The fourth gap of the optical superlattice −cos 2x + 0.8 cos 4x − 1.5 cos 6x − 0.6 cos 8x

An atom on the infinite line has H = −d²/dx² + V with V = −cos 2x + 0.8 cos 4x − 1.5 cos 6x − 0.6 cos 8x, of period π, in recoil units. Bound the gap between bands 4 and 5.

Bounds are rounded outwards (lower ones down, upper ones up). Percentages, and bounds on the gap for this V, come from the printed numbers.

V is even, so by Floquet theory gap n lies between the levels aₙ and bₙ that grow out of cos nx and sin nx. Here they are a₄ and b₄, of period π. Subdividing the period proves V ≥ v = −2.31, against −3.9 from the amplitudes alone.

a₄ is the third level among 1, cos 2x, cos 4x, …, where
V × 1 = −cos 2x + 0.8 cos 4x − 1.5 cos 6x − 0.6 cos 8x
V cos 2x = −0.5 + 0.4 cos 2x − 1.25 cos 4x + 0.1 cos 6x − 0.75 cos 8x − 0.3 cos 10x
V cos 4x = 0.4 − 1.25 cos 2x − 0.3 cos 4x − 0.5 cos 6x + 0.4 cos 8x − 0.75 cos 10x − 0.3 cos 12x
Twice the mean of f(H − E)g, for f and g up to cos 4x, is the matrix

  [−2E, −1, 0.8]
  [−1, 4.4 − E, −1.25]
  [0.8, −1.25, 15.7 − E]

At E = 15.863 its pivots in Gaussian elimination (exact in sign) are −31.7, −11.4 and −0.000573. As three are negative, min–max gives a₄ < 15.863. On the omitted waves H − E ≥ q² + v − E, where q ≥ 6 is the wave number. So the Schur complement is at least the matrix minus Σ uuᵀ/(q² + v − E), with u each wave's column of couplings. For the lower bound take E = 15.833:

omitted | u | denominator
cos 6x | (−1.5, 0.1, −0.5) | 36 − 2.31 − 15.833 = 17.857
cos 8x | (−0.6, −0.75, 0.4) | 64 − 2.31 − 15.833 = 45.857
cos 10x | (0, −0.3, −0.75) | 100 − 2.31 − 15.833 = 81.857
cos 12x | (0, 0, −0.3) | 144 − 2.31 − 15.833 = 125.857

The entries that change are
(1, 1): −31.666 − 2.25/17.857 − 0.36/45.857 ≈ −31.7998515
(1, 2): −1 + 0.15/17.857 − 0.45/45.857 ≈ −1.0014130
(1, 3): 0.8 − 0.75/17.857 + 0.24/45.857 ≈ 0.7632333
(2, 2): −11.433 − 0.01/17.857 − 0.5625/45.857 − 0.09/81.857 ≈ −11.4469259
(2, 3): −1.25 + 0.05/17.857 + 0.3/45.857 − 0.225/81.857 ≈ −1.2434066
(3, 3): −0.133 − 0.25/17.857 − 0.16/45.857 − 0.5625/81.857 − 0.09/125.857 ≈ −0.1580761

The pivots become −31.8, −11.4 and 0.000965. As only two are negative, a₄ ≥ 15.833.

b₄ is the second level among sin 2x, sin 4x, sin 6x, …, where
V sin 2x = −0.4 sin 2x + 0.25 sin 4x + 0.7 sin 6x − 0.75 sin 8x − 0.3 sin 10x
V sin 4x = 0.25 sin 2x + 0.3 sin 4x − 0.5 sin 6x + 0.4 sin 8x − 0.75 sin 10x − 0.3 sin 12x
V sin 6x = 0.7 sin 2x − 0.5 sin 4x − 0.5 sin 8x + 0.4 sin 10x − 0.75 sin 12x − 0.3 sin 14x
Up to sin 6x the matrix is

  [3.6 − E, 0.25, 0.7]
  [0.25, 16.3 − E, −0.5]
  [0.7, −0.5, 36 − E]

At E = 16.293 its pivots are −12.7, 0.0119 and −0.0802. As two are negative, b₄ < 16.293. For the lower bound take E = 16.282:

omitted | u | denominator
sin 8x | (−0.75, 0.4, −0.5) | 64 − 2.31 − 16.282 = 45.408
sin 10x | (−0.3, −0.75, 0.4) | 100 − 2.31 − 16.282 = 81.408
sin 12x | (0, −0.3, −0.75) | 144 − 2.31 − 16.282 = 125.408
sin 14x | (0, 0, −0.3) | 196 − 2.31 − 16.282 = 177.408

The entries that change are
(1, 1): −12.682 − 0.5625/45.408 − 0.09/81.408 ≈ −12.6954932
(1, 2): 0.25 + 0.3/45.408 − 0.225/81.408 ≈ 0.2538429
(1, 3): 0.7 − 0.375/45.408 + 0.12/81.408 ≈ 0.6932156
(2, 2): 0.018 − 0.16/45.408 − 0.5625/81.408 − 0.09/125.408 ≈ 0.0068491
(2, 3): −0.5 + 0.2/45.408 + 0.3/81.408 − 0.225/125.408 ≈ −0.4937045
(3, 3): 19.718 − 0.25/45.408 − 0.16/81.408 − 0.5625/125.408 − 0.09/177.408 ≈ 19.7055363

The pivots become −12.7, 0.0119 and 0.435. As only one is negative, b₄ ≥ 16.282.

So 0.419 ≤ b₄ − a₄ ≤ 0.46. With other numbers of waves in each sector:

waves | a₄ | b₄ | uncertainty/gap | time
3 | [15.833, 15.863] | [16.282, 16.293] | 9.2% | 5 ms
4 | [15.836, 15.848] | [16.2824, 16.2901] | 4.4% | 4 ms
5 | [15.8365, 15.8433] | [16.28262, 16.28348] | 1.7% | 4 ms
6 | [15.83665, 15.83750] | [16.28264384, 16.28264397] | 0.19% | 2 ms
7 | [15.83666577, 15.83666587] | [16.28264384, 16.28264397] | 5.2×10⁻⁵% | 2 ms

The gap therefore lies in [0.44597797, 0.44597820]. Against b₄ ≈ 16.282644, the upper bound from three waves, 16.292952, is 0.010308 too high and the lower one, 16.282262, is 0.000382 too low. Using the smallest denominator throughout would leave it 0.007225 too low. Aronszajn's projection of V − v on the same waves leaves it 0.000325 too low.

Perturbatively, a₄ − b₄ is about twice the amplitude for scattering from wave number −4 to 4. Keeping only forward steps:
−4 → −2 → 0 → 2 → 4: (−0.5)×(−0.5)×(−0.5)×(−0.5)/(12×16×12) ≈ 2.71×10⁻⁵
−4 → −2 → 0 → 4: (−0.5)×(−0.5)×0.4/(12×16) ≈ 0.000521
−4 → −2 → 2 → 4: (−0.5)×0.4×(−0.5)/(12×12) ≈ 0.000694
−4 → −2 → 4: (−0.5)×(−0.75)/12 ≈ 0.0313
−4 → 0 → 2 → 4: 0.4×(−0.5)×(−0.5)/(16×12) ≈ 0.000521
−4 → 0 → 4: 0.4×0.4/16 ≈ 0.0100
−4 → 2 → 4: (−0.75)×(−0.5)/12 ≈ 0.0313
−4 → 4: −0.3
Twice their sum is about −0.451, which is 1.01 times the true value.

Changing one amplitude:

amplitude of cos 8x | a₄ − b₄
0.6 | [0.740, 0.741]
0 | [0.146, 0.147]
−0.3 | [−0.150, −0.149]
−0.6 | [−0.446, −0.445]
−1.2 | [−1.04, −1.03]
−1.8 | [−1.64, −1.63]

The change of sign proves that gap 4 closes for some amplitude between −0.3 and 0.